Anticommuting sets for a compass model in a field on a triangle with a tail

Each site has a spin ½ with Pauli matrices X, Y, Z, and a string is a product of these. Enclose the lowest eigenvalue E₀ of
  (a) H = −X₁X₂ − 3Z₁Z₃ − 3Y₂Y₃ − 3X₃X₄ − 2Z₁ − 2Z₂ − Z₃ − Z₄
  (b) H = 2X₁X₂ − 3Y₁Y₃ − 3Z₂Z₃ + 2X₃X₄ − X₁ − X₂ − X₃ − X₄ − Z₁ − Z₂ − 2Z₃ − Z₄

Bounds are rounded outwards (lower ones down, upper ones up). Percentages come from the rounded numbers as printed.

(a) Giving each term its own lowest eigenvalue, E₀ ≥ −16. These terms anticommute:
  X₁X₂ with Z₁Z₃, Y₂Y₃, Z₁, Z₂
  Z₁Z₃ with Y₂Y₃, X₃X₄
  Y₂Y₃ with X₃X₄, Z₂, Z₃
  X₃X₄ with Z₃, Z₄
A sum Σ aP of mutually anticommuting strings squares to Σ a², so it is at least −√(Σ a²). Splitting the terms into such groups,
  −X₁X₂ − 2Z₂ ≥ −√(1 + 4) = −√5
  −3Z₁Z₃ − 3Y₂Y₃ − 3X₃X₄ ≥ −√(9 + 9 + 9) = −3√3
  −2Z₁ − Z₃ − Z₄ ≥ −4 (term by term)
and E₀ ≥ −4 − 3√3 − √5 ≥ −11.4323.

Putting a = ⟨P⟩ gives Σ⟨P⟩² ≤ 1 on any such set. These inequalities can be added with weights, even where the sets overlap. The weighted sets
  4 × {X₁X₂, Z₁}
  4 × {X₁X₂, Y₂Y₃, Z₂}
  7 × {Z₁Z₃, Y₂Y₃, X₃X₄}
  2 × {Y₂Y₃, X₃X₄, Z₃}
  2 × {X₃X₄, Z₄}
add up to 8⟨X₁X₂⟩² + 7⟨Z₁Z₃⟩² + 13⟨Y₂Y₃⟩² + 11⟨X₃X₄⟩² + 4⟨Z₁⟩² + 4⟨Z₂⟩² + 2⟨Z₃⟩² + 2⟨Z₄⟩² ≤ 19. By Cauchy–Schwarz, with each squared coupling divided by its coefficient in that sum,
  ⟨H⟩² ≤ 19·(1/8 + 9/7 + 9/13 + 9/11 + 4/4 + 4/4 + 1/2 + 1/2) = 900923/8008,
so E₀ ≥ −10.6068.

For an upper bound, start from the state with Z₁ = Z₂ = Z₃ = Z₄ = 1. With c = cos θ and s = sin θ, U = exp(iθG/2) has U†PU = cP + i·sPG if P anticommutes with G. Apply U in turn for
  G = X₃Y₄, c₁ = 15/17, s₁ = −8/17
  G = X₂Y₃, c₂ = 12/13, s₂ = 5/13
Only products of the fixed strings have nonzero means in the starting state, so ⟨X₁X₂⟩ = 0, ⟨Z₁Z₃⟩ = ⟨Z₃⟩ = c₁c₂ = 180/221, ⟨Y₂Y₃⟩ = s₂ = 5/13, ⟨X₃X₄⟩ = −s₁c₂ = 96/221, ⟨Z₁⟩ = 1, ⟨Z₂⟩ = c₂ = 12/13, ⟨Z₄⟩ = c₁ = 15/17. This gives ⟨H⟩ = −3·(180/221) − 3·(5/13) − 3·(96/221) − 2 − 2·(12/13) − 180/221 − 15/17 = −2308/221 ≤ −10.4434.

Hence −10.6068 ≤ E₀ ≤ −10.4434, a gap of 1.6% of the trial energy's depth below the spectrum's mean (at 0). Numerically (uncertified) E₀ ≈ −10.5294, so the upper bound has 53% of the slack. In the numerical ground state the sets have Σ⟨P⟩² ≈ 1.00, 0.99, 0.99, 1.00, 0.98. Equality in the bound would need, among other things, ⟨Z₃⟩ ≈ 0.90, ⟨X₁X₂⟩ ≈ 0.22 and ⟨Y₂Y₃⟩ ≈ 0.41, where that state has 0.79, 0.14 and 0.40.

(b) Term by term, E₀ ≥ −19. These terms anticommute:
  X₁X₂ with Y₁Y₃, Z₂Z₃, Z₁, Z₂
  Y₁Y₃ with Z₂Z₃, X₃X₄, X₁, X₃, Z₁, Z₃
  Z₂Z₃ with X₃X₄, X₂, X₃
  X₃X₄ with Z₃, Z₄
  X₁ with Z₁
  X₂ with Z₂
  X₃ with Z₃
  X₄ with Z₄
Grouping the terms,
  −X₁ − Z₁ ≥ −√(1 + 1) = −√2
  −X₂ − Z₂ ≥ −√(1 + 1) = −√2
  2X₁X₂ − 3Z₂Z₃ − 3Y₁Y₃ ≥ −√(4 + 9 + 9) = −√22
  −2Z₃ + 2X₃X₄ ≥ −√(4 + 4) = −2√2
  −X₄ − Z₄ ≥ −√(1 + 1) = −√2
  −X₃ ≥ −1
and E₀ ≥ −1 − 5√2 − √22 ≥ −12.7615.

The weighted sets
  1 × {X₂, Z₂}
  2 × {X₁X₂, Y₁Y₃, Z₂Z₃}
  1 × {Y₁Y₃, X₁, Z₁}
  1 × {Y₁Y₃, X₃, Z₃}
  1 × {Y₁Y₃, Z₂Z₃, X₃X₄}
  1 × {Y₁Y₃, X₃X₄, Z₃}
  1 × {X₄, Z₄}
add up to 2⟨X₁X₂⟩² + 6⟨Y₁Y₃⟩² + 3⟨Z₂Z₃⟩² + 2⟨X₃X₄⟩² + ⟨X₁⟩² + ⟨X₂⟩² + ⟨X₃⟩² + ⟨X₄⟩² + ⟨Z₁⟩² + ⟨Z₂⟩² + 2⟨Z₃⟩² + ⟨Z₄⟩² ≤ 8. By Cauchy–Schwarz,
  ⟨H⟩² ≤ 8·(4/2 + 9/6 + 9/3 + 4/2 + 1 + 1 + 1 + 1 + 1 + 1 + 4/2 + 1) = 140,
so E₀ ≥ −2√35 ≥ −11.8322.

For an upper bound, take these blocks side by side (unnormalized, with Z = 1 on ↑):
  7|↑↑↑⟩ + 2|↓↑↑⟩ − 2|↓↑↓⟩ − |↓↓↑⟩ on sites 1, 2 and 3, with ⟨X₁⟩ = ⟨Y₁Y₃⟩ = 14/29, ⟨Z₁⟩ = 20/29, ⟨X₂⟩ = −2/29, ⟨Z₂⟩ = 28/29, ⟨X₃⟩ = −4/29, ⟨Z₃⟩ = 25/29, ⟨X₁X₂⟩ = −7/29, ⟨Z₂Z₃⟩ = 24/29
  2|↑⟩ + |↓⟩ on site 4, with ⟨X₄⟩ = 4/5, ⟨Z₄⟩ = 3/5
A term's mean is the product of its parts' means in the blocks. This gives ⟨H⟩ = 2·(−7/29) − 3·(14/29) − 3·(24/29) + 2·(−4/29)·(4/5) − 14/29 + 2/29 + 4/29 − 4/5 − 20/29 − 28/29 − 2·(25/29) − 3/5 = −281/29 ≤ −9.6896.

Hence −11.8322 ≤ E₀ ≤ −9.6896, a gap of 22% of the trial energy's depth below the spectrum's mean (at 0). Numerically E₀ ≈ −9.8932, so the lower bound has 90% of the slack. In the ground state the sets have Σ⟨P⟩² ≈ 0.91, 0.93, 0.91, 0.93, 0.92, 0.98, 0.94. Equality in the bound would need, among other things, ⟨X₃X₄⟩ ≈ −0.68, ⟨X₁X₂⟩ ≈ −0.68 and ⟨X₃⟩ ≈ 0.68, where that state has −0.20, −0.24 and −0.02.